A particle in a wavy disc with the harmonics 2, 3 and 6

A hard wall follows (1.25ρ cos t, ρ sin t), with ρ = 1 − 0.15 cos 2t + 0.1 cos 3t − 0.02 cos 6t. Bound the lowest eigenvalue λ of the continuum −∇² inside.

Bounds, including those on the sums u and v, are rounded outwards (lower ones down, upper ones up). Percentages come from the printed bounds.

The area is 1.2705625π, so Faber–Krahn gives λ ≥ 4.551. In polar coordinates, these two sums solve −∇²ψ = k²ψ exactly, for k = 2.14 and 2.22:

u = J₀(2.14r) − 0.03 J₁(2.14r) cos θ − 0.09 J₂(2.14r) cos 2θ + 0.64 J₃(2.14r) cos 3θ − 0.13 J₄(2.14r) cos 4θ + 2 J₅(2.14r) cos 5θ − 10 J₆(2.14r) cos 6θ − 1.2 J₇(2.14r) cos 7θ − 160 J₈(2.14r) cos 8θ
v = J₀(2.22r) + 0.05 J₁(2.22r) cos θ − 0.17 J₂(2.22r) cos 2θ + 0.67 J₃(2.22r) cos 3θ − 0.22 J₄(2.22r) cos 4θ + 2 J₅(2.22r) cos 5θ − 8.4 J₆(2.22r) cos 6θ + 0.28 J₇(2.22r) cos 7θ − 110 J₈(2.22r) cos 8θ

Along the part of the wall that symmetry doesn't repeat, with each term rounded to three decimals and left out if that gives zero:

t | r, θ | u on the wall | v on the wall
0° | 1.162, 0.0° | −0.042 − 0.015 − 0.040 + 0.137 − 0.009 + 0.038 − 0.041 − 0.001 − 0.019 = 0.008 | −0.088 + 0.024 − 0.078 + 0.155 − 0.018 + 0.045 − 0.042 − 0.017 = −0.019
15° | 1.162, 12.1° | −0.041 − 0.015 − 0.036 + 0.110 − 0.006 + 0.019 − 0.012 + 0.002 = 0.021 | −0.087 + 0.023 − 0.071 + 0.125 − 0.012 + 0.022 − 0.013 + 0.002 = −0.011
30° | 1.127, 24.8° | −0.003 − 0.014 − 0.025 + 0.035 + 0.001 − 0.019 + 0.030 + 0.001 + 0.014 = 0.020 | −0.049 + 0.023 − 0.049 + 0.039 + 0.003 − 0.022 + 0.030 + 0.013 = −0.012
45° | 1.052, 38.7° | 0.082 − 0.013 − 0.008 − 0.048 + 0.006 − 0.024 + 0.014 − 0.006 = 0.003 | 0.037 + 0.021 − 0.016 − 0.055 + 0.012 − 0.028 + 0.015 − 0.005 = −0.019
60° | 1.020, 54.2° | 0.120 − 0.010 + 0.011 − 0.097 + 0.005 − 0.016 − 0.002 = 0.011 | 0.075 + 0.016 + 0.022 − 0.111 + 0.009 − 0.017 − 0.002 = −0.008
75° | 1.079, 71.5° | 0.051 − 0.005 + 0.030 − 0.096 − 0.002 + 0.027 − 0.010 + 0.009 = 0.004 | 0.005 + 0.008 + 0.058 − 0.109 − 0.004 + 0.032 − 0.010 + 0.008 = −0.012
90° | 1.170, 90.0° | −0.050 + 0.040 − 0.010 + 0.043 − 0.020 = 0.003 | −0.096 + 0.078 − 0.018 + 0.044 − 0.018 = −0.010
105° | 1.223, 108.5° | −0.105 + 0.004 + 0.033 + 0.126 − 0.003 − 0.048 − 0.020 − 0.001 + 0.024 = 0.010 | −0.149 − 0.007 + 0.064 + 0.142 − 0.006 − 0.056 − 0.020 + 0.022 = −0.010
120° | 1.234, 125.8° | −0.115 + 0.008 + 0.013 + 0.148 + 0.009 − 0.001 − 0.047 + 0.001 − 0.009 = 0.007 | −0.159 − 0.013 + 0.025 + 0.167 + 0.018 − 0.001 − 0.048 − 0.008 = −0.019
135° | 1.212, 141.3° | −0.094 + 0.011 − 0.009 + 0.066 + 0.010 + 0.045 + 0.032 − 0.017 = 0.044 | −0.138 − 0.017 − 0.017 + 0.074 + 0.019 + 0.052 + 0.033 − 0.015 = −0.009
150° | 1.127, 155.2° | −0.003 + 0.014 − 0.025 − 0.035 + 0.001 + 0.019 + 0.030 − 0.001 + 0.014 = 0.014 | −0.049 − 0.023 − 0.049 − 0.039 + 0.003 + 0.022 + 0.030 + 0.013 = −0.092
165° | 0.987, 167.9° | 0.160 + 0.017 − 0.031 − 0.076 − 0.004 − 0.009 − 0.005 + 0.001 = 0.053 | 0.115 − 0.027 − 0.061 − 0.087 − 0.007 − 0.011 − 0.005 + 0.001 = −0.082
180° | 0.912, 180.0° | 0.251 + 0.017 − 0.031 − 0.078 − 0.004 − 0.013 − 0.010 − 0.003 = 0.129 | 0.209 − 0.029 − 0.061 − 0.089 − 0.008 − 0.015 − 0.011 − 0.003 = −0.007

A fine grid with a bound on the second derivative proves u ≥ 0.0025 and v ≤ −0.0061 on the whole wall. As v(0) = 1, a nodal domain of v lies inside, so λ ≤ 2.22² = 4.9284. If u were negative somewhere inside, that nodal domain would have the level 2.14², and so by Faber–Krahn an area of at least 1.262π. For r ≤ 0.1, |Jₘ(x)| ≤ (x/2)ᵐ/m! gives u ≥ J₀(0.214) − 0.004 > 0. The remaining area 1.2605625π is too small. So u is positive, and by Barta λ ≥ 2.14² = 4.5796. Linear programs for the coefficients, which must leave a margin for the gaps in the grid, give:

highest order | lower | upper | gap/upper | time
0 | 3.79 | 6.95 | 45% | 0.1 s
1 | 3.94 | 6.04 | 35% | 0.2 s
2 | 3.95 | 5.94 | 34% | 0.3 s
4 | 4.35 | 5.14 | 15% | 0.3 s
7 | 4.54 | 4.95 | 8.3% | 0.4 s
11 | 4.66 | 4.83 | 3.5% | 0.6 s
17 | 4.709 | 4.784 | 1.6% | 1.0 s

The best lower bound, 4.709, beats Faber–Krahn by 3.5%.